Lehmann's and Ritz's bounds from two functions for a well between two plateaus

A particle on the line has H = −d²/dx² + V with V = 4 tanh³x + 12 tanh²x + tanh x (ħ²/2m = 1). E₀ < E₁ < … are its levels. Enclose E₀ and E₁ with 2 × 2 matrices.

Bounds, including those on roots, are rounded outwards (lower ones down, upper ones up). Percentage gaps come from the rounded numbers as printed.

Put t = tanh x ∈ (−1, 1), so that t′ = 1 − t² and V = 4t³ + 12t² + t, which tends to 7 on the left and 17 on the right.

Let E₂ mean the edge of the continuum if there is no third level. The Rosen–Morse potential V₀ = 12t² + 3t has levels eₙ = 12 − (3 − n)² − (9/4)/(3 − n)² while 3 − n > √6/2, and a continuum from 9. Since
  V − V₀ + 2 = 4t³ − 2t + 2 = (t + 1)[4(t − 1/2)² + 1] ≥ 0
min–max gives E₂ ≥ 9 − 2 = 7.

Put K = H − 7, and take χ₁ = φ = e^(−x) sech²x and χ₂ = tφ. Then Kχ₁ = (4t³ + 6t² − 3t − 6)φ and Kχ₂ = (4t⁴ − 5t² + 2)φ. Averaging over the normalized φ², (n + 4)⟨tⁿ⁺¹⟩ = n⟨tⁿ⁻¹⟩ − 2⟨tⁿ⟩, so ⟨t⟩ = −1/2, ⟨t²⟩ = 2/5, ⟨t³⟩ = −3/10, ⟨t⁴⟩ = 9/35, ⟨t⁵⟩ = −3/14, ⟨t⁶⟩ = 4/21, ⟨t⁷⟩ = −1/6 and ⟨t⁸⟩ = 5/33. Then
  A₁₁ = (χ₁, Kχ₁) = ⟨4t³ + 6t² − 3t − 6⟩ = −6/5 + 12/5 + 3/2 − 6 = −33/10
  A₁₂ = (χ₁, Kχ₂) = ⟨4t⁴ − 5t² + 2⟩ = 36/35 − 2 + 2 = 36/35
  A₂₂ = (χ₂, Kχ₂) = ⟨4t⁵ − 5t³ + 2t⟩ = −6/7 + 3/2 − 1 = −5/14
  B₁₁ = (Kχ₁, Kχ₁) = ⟨16t⁶ + 48t⁵ + 12t⁴ − 84t³ − 63t² + 36t + 36⟩ = 64/21 − 72/7 + 108/35 + 126/5 − 126/5 − 18 + 36 = 1454/105
  B₁₂ = (Kχ₁, Kχ₂) = ⟨16t⁷ + 24t⁶ − 32t⁵ − 54t⁴ + 23t³ + 42t² − 6t − 12⟩ = −8/3 + 32/7 + 48/7 − 486/35 − 69/10 + 84/5 + 3 − 12 = −887/210
  B₂₂ = (Kχ₂, Kχ₂) = ⟨16t⁸ − 40t⁶ + 41t⁴ − 20t² + 4⟩ = 80/33 − 160/21 + 369/35 − 8 + 4 = 519/385
and the overlaps are S = [[1, −1/2], [−1/2, 2/5]]. A is negative definite, with determinant 591/4900.

Write E = 7 − s. Ritz's det(A + sS) = 0 is 735s² − 3178s + 591 = 0, with roots of at least 4.129 and 0.194. Lehmann's det(B + sA) = 0 is 58509s² − 342078s + 401053 = 0, with roots of at most 4.224 and 1.623. The latter is Ritz's method for 1/K on the vectors Kχ, and gives lower bounds on E₀ and E₁, since K has no third negative level.

So 2.776 ≤ E₀ ≤ 2.871 and 5.377 ≤ E₁ ≤ 6.806, gaps of 2.4% and 37% of the numerical spacing. The uncertified numerical values are 2.8172 and 6.7197.